Barta's bound for the Heisenberg model on a 14-site fragment of the honeycomb lattice

For 14 spins 1/2, H = Σ Sᵢ·Sⱼ over 15 bonds: 1–2, 1–4, 2–5, 3–4, 4–7, 5–6, 5–8, 7–8, 7–10, 8–11, 9–10, 10–13, 11–12, 11–14, 13–14. Bound the lowest energy E with total Sᶻ = 0, and the step from E to the lowest energy with Sᶻ = 1.

Bounds are rounded outwards (lower ones down, upper ones up) unless marked “about”. Errors and the step's range come from the printed bounds.

Rotating the sublattice {1,3,5,7,9,11,13} by π about z (Marshall) makes every exchange element −1/2, so E ≥ min Hψ/ψ for any ψ > 0 on the 3432 configurations with 7 spins down. By Lieb–Mattis the ground state has spin (7 − 7)/2 = 0, so E is its energy. If a counts antiparallel bonds, ψ = 1 has Hψ/ψ = 3.75 − a. As a is at most 15 and averages 15×2×7×7/(14×13) = 105/13, −11.25 ≤ E ≤ −4.326.

Take ψ = tᵃ with t = 1.3. Exchanging an antiparallel bond's spins adds −½t^(the change in a) to the diagonal energy. The worst configuration at each a:
a | configurations | down spins of the worst | Hψ/ψ
15 | 2 | {1,3,5,7,9,11,13} | −3.75 − ½(6t⁻² + 4t⁻³ + 5t⁻⁴) ≥ −7.311
13 | 32 | {2,4,6,7,9,11,13} | −2.75 − ½(3 + 2t⁻¹ + 6t⁻² + 2t⁻³) ≥ −7.250
12 | 40 | {2,4,6,8,9,10,11} | −2.25 − ½(2t + 1 + 6t⁻² + 2t⁻³ + t⁻⁴) ≥ −6.456
11 | 270 | {1,3,5,8,9,11,13} | −1.75 − ½(t⁴ + 4 + 4t⁻¹ + 2t⁻²) ≥ −7.309
10 | 440 | {1,3,5,8,9,10,11} | −1.25 − ½(t² + 2t + 4 + 2t⁻¹ + t⁻²) ≥ −6.461
9 | 628 | {2,3,5,8,9,11,13} | −0.75 − ½(t⁴ + 3t² + 2 + 2t⁻¹ + t⁻²) ≥ −6.779
8 | 720 | {2,3,5,8,9,10,11} | −0.25 − ½(4t² + 2t + 2) ≥ −5.930
7 | 574 | {1,4,6,7,10,12,13} | 0.25 − ½(t⁴ + 6t²) ≥ −6.249
6 | 440 | {1,4,6,7,9,10,12} | 0.75 − ½(t⁴ + t³ + 4t²) ≥ −5.157
5 | 228 | {2,5,6,7,8,10,13} | 1.25 − ½(2t⁴ + 3t²) ≥ −4.142
4 | 40 | {2,5…10} | 1.75 − ½(2t⁴ + t³ + t²) ≥ −3.050
3 | 18 | {1…5,7,8} | 2.25 − ½(2t⁴ + t²) ≥ −1.452
So E ≥ −7.311. Raising t worsens the row a = 11, and lowering it a = 15. Numerically, those values of a hold 34% and 11% of the true state's weight.

For comparison, H is the sum of the stars of 1, 2 and 3 bonds around {1,3,5,7,9,11,13}, with the minima −(1 + 2)/4, −(2 + 2)/4 and −(3 + 2)/4, so E ≥ −2×0.75 − 2×1 − 3×1.25 = −7.25.

The eigenvector certifies −6.24891 ≤ E ≤ −6.24890. Barta's and Rayleigh's bounds, each optimized, with parameters counted after symmetry and errors relative to that upper end:
  tᵃ (1 parameter): −7.309 (17%) and −5.897 (5.6%)
  a factor per bond (5 parameters): −6.702 (7.3%) and −6.085 (2.6%)
  + pairs at distance 2 (11 parameters): −6.651 (6.4%) and −6.130 (1.9%)
  + all pairs (24 parameters, 0.1 s): −6.436 (3.0%) and −6.215 (0.54%)
Rayleigh's best t is about 1.575, and at its unrounded value Barta's bound is about −10.3.

With 6 spins down, such functions give [−6.234, −5.933]. So by them alone the singlet–triplet gap lies between −6.234 + 6.215 = −0.019 and −5.933 + 6.436 = 0.503, which doesn't even show its sign. That sector's eigenvector certifies [−5.96853, −5.96852], and the two eigenvectors narrow the difference to [0.28037, 0.28039].